Ising model on the honeycomb bilayer: how to share the energy among clusters

The infinite honeycomb bilayer consists of the integer points (x, y, z) with z = 0 or 1 and x − y not divisible by 3, with metric R² = x² + xy + y² + z². Each site has a spin σ = ±1, and H = Σ J σᵢσⱼ − Σ h σᵢ, counting each pair once, with couplings labelled by symmetry class.

class | R² | example | pairs per site
1 | 1 | (1,0,0) to (0,1,0), Δz = 0 | 3/2
1′ | 1 | (1,0,0) to (1,0,1), Δz = ±1 | 1/2

Bound the ground-state energy per site, E₀, for (J₁, J₁′, h) = (6, −5, 2) and (3, 1, 6).

With spatial averages M = ⟨σ⟩ and C = ⟨σᵢσⱼ⟩, the energy per site is E = (3/2)J₁C₁ + (1/2)J₁′C₁′ − hM. If a cluster's energy ε averages to E over its symmetry images, then E₀ ≥ min ε. Equal shares divide each coefficient by the number of such terms in the cluster. Optimized shares, from a linear program, move weight between terms that are congruent under the lattice's symmetries. Consistent marginals also allow differences of congruent products that are not in H, which average to zero too. Every bound is checked exactly on all states. The clusters need not be nested, and a site's letter also stands for its value.

sites | cluster | terms in M, C₁, C₁′ | states up to symmetry
4 | a (1,0,0), b (0,1,0), c (1,0,1), d (0,1,1) | 4, 2, 2 | 7
8 | a (1,−1,0), b (1,0,0), c (2,0,0), d (0,1,0), e (1,−1,1), f (1,0,1), g (2,0,1), k (0,1,1) | 8, 6, 4 | 46
12 | a (1,0,0), b (2,0,0), c (0,1,0), d (2,1,0), e (0,2,0), f (1,2,0), g (1,0,1), k (2,0,1), l (0,1,1), m (2,1,1), o (0,2,1), p (1,2,1) | 12, 12, 6 | 237

The 4-site cluster can be checked by hand. The table below lists its states up to symmetry, with their sums of the terms in M, C₁, C₁′, and their energies.
For (6, −5, 2), equal shares for (M, C₁, C₁′) are (−1/2, 9/2, −5/4), which gives ε₁ ≥ −23/2.
For (3, 1, 6), equal shares are (−3/2, 9/4, 1/4), which gives ε₂ ≥ −5.

abcd | sums of its terms | 4ε₁ | 4ε₂
++++ | 4, 2, 2 | 18 | −4
+++− | 2, 0, 0 | −4 | −12
++−− | 0, 2, −2 | 46 | 16
+−+− | 0, −2, 2 | −46 | −16
+−−+ | 0, −2, −2 | −26 | −20
+−−− | −2, 0, 0 | 4 | 12
−−−− | −4, 2, 2 | 34 | 44

For (6, −5, 2), take σ = −1 only where x − y ≡ 2 mod 3 (4-site cell). Its moments (M, C₁, C₁′) are (0, −1, 1), so E₀ ≤ −23/2. The table gives a lowest state of each cluster under equal shares, and its lower bounds. Gaps, in brackets, are relative to the ordering energy (a uniformly random configuration’s energy minus this one’s), 23/2. Consistent marginals gain nothing over optimized shares on these clusters. An entry “same” repeats the bound to its left.

sites | lowest state | equal | optimized
4 | +−+− | −23/2 | same
8 | +−+++−++ | −25/2 (8.7%) | −23/2
12 | +−−++−+−−++− | −23/2 | same

So E₀ = −23/2. On 8 sites equal shares pick +−+++−++, which, averaged over the cluster's symmetries, gives ⟨b⟩ = −1 but ⟨a⟩ = 1, although these are congruent.

For (3, 1, 6), take σ = −1 only where x − y + z ≡ 0, 1 mod 3 (4-site cell). Its moments are (0, −1, −1), so E₀ ≤ −5. Gaps, in brackets, are relative to the ordering energy, 5. Consistent marginals gain nothing over optimized shares on these clusters.

sites | lowest state | equal | optimized
4 | +−−+ | −5 | same
8 | +−+++−++ | −7 (40%) | −5
12 | +−−++−−++−−+ | −5 | same

So E₀ = −5.

The linear programs for the two largest clusters took 0.04 s on 8 sites and 0.05 s on 12 sites.